Ground-state bootstrap of a loop of three Josephson junctions

Superconducting islands 1 and 2 and the ground, 0, are joined by the junctions 1–0 (area 0.5), 1–2 (flux phase π/2) and 2–0 (area 0.5). A junction of the default area, 1, has capacitance C and Josephson energy 1, in units of e²/2C. A further capacitance C joins each of 1–0 and 2–0. H = 4nᵀc⁻¹n + V, where c is the capacitance matrix in units of C, nⱼ = −i ∂/∂φⱼ counts Cooper pairs, with no cut-off, and
  V = −0.5 cos φ₁ − 0.5 cos φ₂ + sin(φ₁ − φ₂).
Bound the ground energy E₀ on both sides.

Bounds, including derived ones, are rounded outwards (lower ones down, upper ones up). Gaps and growth factors come from the printed numbers, and keep two significant digits.

Here c = [2.5, −1; −1, 2.5], so the charging energy is (40n₁² + 32n₁n₂ + 40n₂²)/21. The ground state is invariant under (φ₁, φ₂) → (−φ₂, −φ₁). For an angle θ, write i[H, θ] = 2κm with [θ, m] = i, and V′ = i[m, V]. The stationarity of m sin tθ is the recursion 2κt⟨m cos tθ m⟩ = ⟨V′ sin tθ⟩ − ½κt³⟨cos tθ⟩. For instance, at t = 1:
  θ = φ₁: κ = 40/21, m = n₁ + 0.4n₂, V′ = 0.5 sin φ₁ + 0.2 sin φ₂ + 0.6 cos(φ₁ − φ₂)
    ⟨m cos θ m⟩ = (105 − 400⟨cos φ₁⟩ + 126⟨sin φ₂⟩ − 105⟨cos 2φ₁⟩ − 42⟨cos(φ₁ + φ₂)⟩ + 42⟨cos(φ₁ − φ₂)⟩ + 126⟨sin(2φ₁ − φ₂)⟩)/1600
  θ = φ₁ − φ₂: κ = 16/7, m = 0.5n₁ − 0.5n₂, V′ = 0.25 sin φ₁ − 0.25 sin φ₂ + cos(φ₁ − φ₂)
    ⟨m cos θ m⟩ = (7⟨cos φ₁⟩ + 7⟨cos φ₂⟩ − 64⟨cos(φ₁ − φ₂)⟩ − 7⟨cos(2φ₁ − φ₂)⟩ − 7⟨cos(φ₁ − 2φ₂)⟩ + 28⟨sin(2φ₁ − 2φ₂)⟩)/256

For a real periodic F, H is the local energy ε = (H exp F)/exp F plus a positive form in the operators ∂ⱼ − ∂ⱼF. Take
  F = 0.16 cos φ₁ + 0.16 cos φ₂ − 0.32 sin(φ₁ − φ₂)
  ∂₁F = −0.16 sin φ₁ − 0.32 cos(φ₁ − φ₂)
  ∂₂F = −0.16 sin φ₂ + 0.32 cos(φ₁ − φ₂)
  ε = (−4352 − 5125 cos φ₁ + 1536 sin φ₁ − 5125 cos φ₂ − 1536 sin φ₂ + 640 cos 2φ₁ + 512 cos(φ₁ + φ₂) − 512 cos(φ₁ − φ₂) + 7050 sin(φ₁ − φ₂) + 640 cos 2φ₂ − 1536 sin(2φ₁ − φ₂) − 1536 sin(φ₁ − 2φ₂) − 3072 cos(2φ₁ − 2φ₂))/26250
A sum of squares proves ε ≥ −0.67, so E₀ ≥ −0.67. With more harmonics,
  F = 0.2 cos φ₁ − 0.02 sin φ₁ + 0.21 cos φ₂ + 0.03 sin φ₂ − 0.37 sin(φ₁ − φ₂) + 0.01 sin(φ₁ − 2φ₂) + 0.02 cos(2φ₁ − 2φ₂)
  ε = (−12597 − 6916 cos φ₁ + 2734 sin φ₁ − 5028 cos φ₂ − 1440 sin φ₂ + 1980 cos 2φ₁ − 400 sin 2φ₁ + 1704 cos(φ₁ + φ₂) + 72 sin(φ₁ + φ₂) − 1608 cos(φ₁ − φ₂) + 6396 sin(φ₁ − φ₂) + 2164 cos 2φ₂ + 670 sin 2φ₂ − 948 cos(2φ₁ − φ₂) − 4512 sin(2φ₁ − φ₂) − 1146 cos(φ₁ − 2φ₂) − 1310 sin(φ₁ − 2φ₂) + 1390 cos(2φ₁ − 2φ₂) + 40 sin(2φ₁ − 2φ₂) + 48 cos(φ₁ − 3φ₂) + 336 sin(φ₁ − 3φ₂) + 480 cos(3φ₁ − 2φ₂) − 48 sin(3φ₁ − 2φ₂) + 1170 cos(2φ₁ − 3φ₂) − 72 sin(2φ₁ − 3φ₂) − 1776 sin(3φ₁ − 3φ₂) − 17 cos(2φ₁ − 4φ₂) + 72 sin(3φ₁ − 4φ₂) + 96 cos(4φ₁ − 4φ₂))/52500
Now ε ≥ −0.56, so E₀ ≥ −0.56.

At level L, an operator O combines products of up to L of V's exponentials, and of up to L − 1 with one nⱼ. Every state has ⟨O†O⟩ ≥ 0, and the ground state is stationary and has ⟨O†[H, O]⟩ ≥ 0 too. The least and greatest ⟨H⟩ that they allow bound E₀, by exactly checked semidefinite duals. The gap is from the lower bound to the best trial energy, relative to the energy gained from V, −E₀ ≈ 0.338.

L | operators | lower, from ⟨O†O⟩ alone | lower | upper | gap | seconds
1 | 9 | −0.520 | −0.402 | none | 0.19 | 0.07
2 | 33 | −0.3464 | −0.33827 | 0.351 | 5.7×10⁻⁴ | 0.4
3 | 75 | −0.33828 | −0.338075862 | 0.157 | 3.3×10⁻⁸ | 5

Trial states give E₀ ≤ −0.164 (a product state) and E₀ ≤ −0.338075851 (all |nⱼ| ≤ 15). The bootstrap's upper bound can't pass about −0.100, the ground energy with n shifted by (1/3, 1/3), whose commutators are the same. With constraints left out at level 2:

restriction | lower | distance from the best trial energy grows by
no exponential multiplies an nⱼ | −0.3480 | ×51
only multiples of one term's angle | −0.33896 | ×4.6
⟨O†[H, O]⟩ ≥ 0 only at level 1, stationarity kept | −0.3450 | ×36
no new operator uses φ₁ or φ₂ | −0.364 | ×130
no new operator uses φ₁ − φ₂ | −0.363 | ×130

The constraints bound other means too. The last two columns are uncertified.

mean of | certified at level 2, with ⟨H⟩ ≤ the trial energy | an optimum of ⟨O†O⟩ ≥ 0 at level 1 | product state
cos φ₁ | [0.2583, 0.2663] | 0.36 | 0.30
sin(φ₁ − φ₂) | [−0.397, −0.386] | −0.50 | −0.086
n₁² | [0.1112, 0.1168] | 0.12 | 0.059
n₁n₂ | [−0.0798, −0.0753] | −0.076 | 0 within 10⁻⁴
cos(φ₁ − φ₂) | [0.0682, 0.0727] | 0.12 | 0.071

O = cos φ₁ + sin φ₁ − cos φ₂ + sin φ₂ has zero mean, ⟨O[H, O]⟩ ≤ 4.608 and ⟨O²⟩ ≥ 2.602, so E₁ − E₀ ≤ 1.771 (diagonalization gives 1.665). With a flux phase of 0 on junction 1–2 instead, level 2 and a trial state put E₀ in [−0.40478, −0.40441], lower by at least 0.0663. With a flux phase of π on junction 1–2 instead, level 2 and a trial state put E₀ in [−0.26428, −0.26421], higher by at least 0.0737. Second-order perturbation theory gives −0.3500, which is provably too low.